Rydberg blockade on a 16-site patch of the maple-leaf lattice, at detuning Δ = 3

16 atoms sit on a triangular grid of spacing 1 (dots are empty):
 1   2   .   .   3
   4   5   6   7   8
 9  10  11  12   .
  13   .  14  15   .
 .   .  16   .   .
A radius of 1.9 blockades 47 pairs. No such pair may be doubly excited. In units of half the Rabi frequency, H = −Σ σˣᵢ − Δk on the allowed configurations, where k counts excited atoms and Δ = 3. Bound the lowest energy E₀.

Bounds, including those on Hψ/ψ, ⟨k⟩ and the cliques' levels, are rounded outwards (lower ones down, upper ones up). Widths come from the printed bounds.

Keeping the blockade only inside the cliques {1,2}, {3,7,8}, {4,9,10,13}, {5,6,11,12}, {14,15,16} enlarges the space, which can only lower the energy. Each clique is then a superatom whose drive grows as √size, with lowest level −(3 + √(9 + 4×4))/2 = −4, −(3 + √(9 + 4×3))/2 > −3.792 and −(3 + √(9 + 4×2))/2 > −3.562, so E₀ ≥ −2×4 − 2×3.792 − 3.562 = −19.146.

Off-diagonal elements are ≤ 0, so E₀ ≥ min Hψ/ψ for any ψ > 0 (Barta). The N(k) configurations with k excitations leave at most F(k) atoms free to be excited. Take ψ = 1.2ᵏ. Then Hψ/ψ (last column) is lowest for an excited set that leaves the most free:
k | N | such a set | its free atoms | F | −k/1.2 − 3k − 1.2F ≥
0 | 1 | {} | {1…16} | 16 | −19.2
1 | 16 | {3} | {1,2,4,5,9…16} | 12 | −18.24
2 | 73 | {2,9} | {3,7,8,11,12,14,15,16} | 8 | −17.27
3 | 113 | {2,3,9} | {11,12,14,15,16} | 5 | −17.5
4 | 50 | {1,3,10,12} | {16} | 1 | −16.54
5 | 3 | {1,3,10,12,16} | {} | 0 | −19.17
So this ψ gives E₀ ≥ −19.20. From above, ψ = 8.2ᵏ weights the rows by N×67.24ᵏ, mostly k = 4 (19.7%) and k = 5 (79.6%). The unrounded weights give ⟨k⟩ ≥ 4.789, so E₀ ≤ −(3 + 2/8.2)⟨k⟩ ≤ −15.53.

Now let ψ be any function of k. Barta gives E₀ ≥ −17.43 if every ratio r(k) = ψ(k+1)/ψ(k) has F(k)r(k) ≤ 17.43 − 3k − k/r(k−1). Rounding each down:
  r(0) = 17.43/16 → 1.089
  r(1) = (17.43 − 3 − 1/1.089)/12 → 1.125
  r(2) = (17.43 − 6 − 2/1.125)/8 → 1.206
  r(3) = (17.43 − 9 − 3/1.206)/5 → 1.188
  r(4) = (17.43 − 12 − 4/1.188)/1 → 2.062
and finally 17.43 − 15 − 5/2.062 ≈ 0.0052 ≥ 0. This is a tridiagonal eigenproblem with squared off-diagonals (k+1)F(k) = 16, 24, 24, 20, 5. Rayleigh's upper bound replaces F(k) by its mean (k+1)N(k+1)/N(k), giving 16, 2²×73/16 ≈ 18.3, 3²×113/73 ≈ 13.9, 4²×50/113 ≈ 7.08, 5²×3/50 ≈ 1.50.

Barta's and Rayleigh's bounds, each optimized separately, with parameters counted after symmetry and widths relative to the 1.5805 that driving provably gains below −15:
  ψ(k), from the two tridiagonal eigenvalues (5 parameters): [−17.4271, −15.6697], 111%
  a factor per excited atom (16 parameters): [−18.3217, −16.5538], 112%
  × a function of k (20 parameters): [−17.0756, −16.5575], 33%
  × a factor per free atom (36 parameters, 0.1 s): [−16.6717, −16.5802], 5.8%
  × pair factors at distance 2 in the blockade graph (81 parameters, 0.3 s): [−16.6163, −16.5803], 2.3%
  eigenvector (all 256 configurations): [−16.5806, −16.5805]

Eigenvectors also give E₀ ≥ −15.4606 at Δ = 2.75 and −17.7186 at 3.25. By concavity in Δ, the ground state's ⟨k⟩ lies between 4(16.5805 − 15.4606) = 4.4796 and 4(17.7186 − 16.5805) = 4.5524. So a measurement finds one of the 3 maximum independent sets with probability ≥ ⟨k⟩ − 4 ≥ 0.4796 (numerically 0.61).